Exactly solvable pieces for the spin-1/2 Heisenberg model on the stacked triangular lattice, J = (1, 1/3)

Spins 1/2 sit on the infinite stacked triangular lattice (identical layers directly above each other). Its 3D cell has one site (A), and A(1,0,0) is A shifted by (1,0,0) cells. Each cell's four bonds form two symmetry classes:
class 1, J₁ = 1: A–A(1,0,0), A–A(0,1,0), A–A(1,−1,0) (in a layer, making sheets)
class 2, J₂ = 1/3: A–A(0,0,1) (between layers, making chains)
H = Σ J Sᵢ·Sⱼ counts each bond once, with ħ = 1. Bound the ground-state energy per site, e.

Decimal bounds are rounded outwards (lower ones down, upper ones up). Gaps and percentages come from the printed numbers.

Let cₖ be the mean of ⟨S·S⟩ over class k. The classes have 3 and 1 bonds per site, so e = 3c₁ + (1/3)c₂. An operator inequality on a small piece, averaged over its symmetry copies, constrains c₁ and c₂ in any state. Minimizing e under such constraints gives a lower bound. A piece's sites are numbered as listed, and a sum of spins shares its letter with its quantum number.

Single bonds allow −3/4 ≤ c₁, c₂ ≤ 1/4, so e ≥ −5/2, with the optimum c = (−3/4, −3/4).

Stars.
(a) On the six-arm star {A, A(1,0,0), A(−1,0,0), A(0,1,0), A(0,−1,0), A(1,−1,0), A(−1,1,0)}, K = S₂+…+S₇ and T = S₁+K give S₁·K = (1/2)T(T+1) − (1/2)K(K+1) − 3/8, with minimum −2 at (K, T) = (3, 5/2) (next −3/2 at (2, 3/2), then −1 at (1, 1/2)). Its six bonds of class 1 give 6c₁ ≥ −2, which the last optimum's −9/2 violates.
(b) On the eight-arm star {A, A(1,0,0), A(−1,0,0), A(0,1,0), A(0,−1,0), A(0,0,1), A(0,0,−1), A(1,−1,0), A(−1,1,0)}, K = S₂+…+S₉ and T = S₁+K give S₁·K = (1/2)T(T+1) − (1/2)K(K+1) − 3/8, with minimum −5/2 at (K, T) = (4, 7/2) (next −2 at (3, 5/2), then −3/2 at (2, 3/2)). Its bonds 1–2, 1–3, 1–4, 1–5, 1–8, 1–9 (class 1) and 1–6, 1–7 (class 2) give 6c₁ + 2c₂ ≥ −5/2, which the last optimum's −6 violates.
By (a) and (b), e = (1/3)(6c₁) + (1/6)(6c₁ + 2c₂) ≥ −2/3 − 5/12 = −13/12, now at c = (−1/3, −1/4).

Simplices.
(c) On the triangle {A, A(1,0,0), A(0,1,0)}, T = S₁+S₂+S₃ gives S₁·S₂ + S₁·S₃ + S₂·S₃ = (1/2)T(T+1) − 9/8, with minimum −3/4 at T = 1/2 (next 3/4 at 3/2). Its three bonds of class 1 give 3c₁ ≥ −3/4, which the last optimum's −1 violates.
By (b) and (c), e = (1/6)(6c₁ + 2c₂) + (2/3)(3c₁) ≥ −5/12 − 1/2 = −11/12, now at c = (−1/4, −1/2).

Complete multipartite pieces gain nothing, as c = (−1/4, −1/2) still satisfies both inequalities kept for these pieces: 4c₁ ≥ −2, from equal weights on the square {A, A(1,0,0), A(0,1,0), A(1,−1,0)} (opposite corners first); and 2c₁ + 2c₂ ≥ −2, from equal weights on the square {A, A(1,0,1), A(1,0,0), A(0,0,1)} (opposite corners first).

Pieces with weighted inner bonds.
(d) On the three-triangle windmill {A, A(1,0,0), A(0,1,0), A(−1,0,0), A(−1,1,0), A(0,−1,0), A(1,−1,0)}, K = S₂+S₃, L = S₄+S₅, M = S₆+S₇, N = K+L+M and T = S₁+N give 2S₁·N + S₆·S₇ + S₄·S₅ + S₂·S₃ = T(T+1) − N(N+1) + (1/2)M(M+1) + (1/2)L(L+1) + (1/2)K(K+1) − 3, with minimum −13/4 at (K, L, M, N, T) = (0, 0, 1, 1, 1/2), (0, 1, 1, 2, 3/2) and (1, 1, 1, 3, 5/2) (next −9/4), up to swapping like groups of sites. Its nine bonds of class 1, counted with their weights, give 15c₁ ≥ −13/4, which the last optimum's −15/4 violates.
(e) On the 9-site piece {A, A(0,0,1), A(0,0,−1), A(1,0,0), A(0,1,0), A(−1,0,0), A(−1,1,0), A(0,−1,0), A(1,−1,0)}, K = S₄+S₅, L = S₆+S₇, M = S₈+S₉, N = S₂+S₃+K+L+M and T = S₁+N give 2S₁·N + S₈·S₉ + S₆·S₇ + S₄·S₅ = T(T+1) − N(N+1) + (1/2)M(M+1) + (1/2)L(L+1) + (1/2)K(K+1) − 3, with minimum −17/4 at (K, L, M, N, T) = (0, 0, 0, 1, 1/2), (0, 0, 1, 2, 3/2), (0, 1, 1, 3, 5/2) and (1, 1, 1, 4, 7/2) (next −13/4), up to swapping like groups of sites. Its nine class-1 and two class-2 bonds, counted with their weights, give 15c₁ + 4c₂ ≥ −17/4, which the last optimum's −23/4 violates.
By (d) and (e), e = (7/60)(15c₁) + (1/12)(15c₁ + 4c₂) ≥ −91/240 − 17/48 = −11/15, now at c = (−13/60, −1/4).

Trial states give upper bounds.
Point the spins in a plane, and turn them by 120°, 240° and 180° per cell along the three axes. Then c₁ = (1/4)cos 120° and c₂ = (1/4)cos 180°, so e ≤ −11/24 < −0.4583.
Put A up, reversing with each step along the second or third axis. Then 2 of 3 and 1 of 1 bonds are antiparallel, so c = (−1/12, −1/4) and e ≤ −1/3 < −0.3333.
On each antiparallel bond of class 1, with i up and j down, now apply exp(−2iθ SˣᵢSʸⱼ), and write s = sin θ, u = cos θ. These gates commute, and a partner of spin S shortens a site's mean spin by u^(2S). Summing 2S over a site's partners gives m = 4. With g = uᵐ⁻¹, a gated bond's ⟨S·S⟩ is multiplied by gᵢgⱼ + s(gᵢ + gⱼ), and any other's by u^(2S) for each partner that its ends don't share:
  c₁ = (1/12)u⁴ − (1/6)u⁶ − (1/3)su³
  c₂ = −(1/4)u⁸
At s = 0.3, c ≈ (−0.1434, −0.1714) and e ≤ −0.4873.
Or isolate the braced square {A(1,0,0), A(0,1,0), A, A(1,1,0)}, repeated by (1,0,1), (1,0,−1) and (1,−2,0). Rotation-averaged ground states make all other bonds vanish. On {A(1,0,0), A(0,1,0), A, A(1,1,0)}, K = S₃+S₄ and T = S₁+S₂+K give S₁·S₂ + S₁·K + S₂·K = (1/2)T(T+1) − (1/2)K(K+1) − 3/4, with minimum −7/4 at (K, T) = (1, 0). So e ≤ (−7/4)/4 = −7/16 = −0.4375.

Each row keeps the pieces above it, except in the last column. Gaps run from the exact fractions above to the −0.4873 of the gated state, relative to its magnitude.
pieces added | inequalities kept for these pieces (the strongest for each left side) | e ≥ | gap | e ≥ from these and single bonds
single bonds | 4 | −2.5000 | 413% | −2.5000
stars | 6 | −1.0834 | 122% | −1.0834
simplices | 1 | −0.9167 | 88% | −1.0000
complete multipartite pieces | 2 | −0.9167 | 88% | −1.6667
pieces with weighted inner bonds | 12 | −0.7334 | 50% | −0.7334
The last column also rests on:
  for simplices, e = (1/3)c₂ + (3c₁) ≥ −1/4 − 3/4 = −1
  for complete multipartite pieces, e = (2/3)(4c₁) + (1/6)(2c₁ + 2c₂) ≥ −4/3 − 1/3 = −5/3
Of the inequalities kept in all rows together, 14 aren't printed above, as no bound in the table needs them.

So −0.7334 ≤ e ≤ −0.4873. The gated state leaves slack 1.0990 in (d) and 1.4134 in (e). Multiplied by 7/60 and 1/12, that is 52% and 48% of the gap of 0.2461. With e ≤ −0.4873, single bonds and the lettered inequalities force −0.217 ≤ c₁ ≤ −0.079.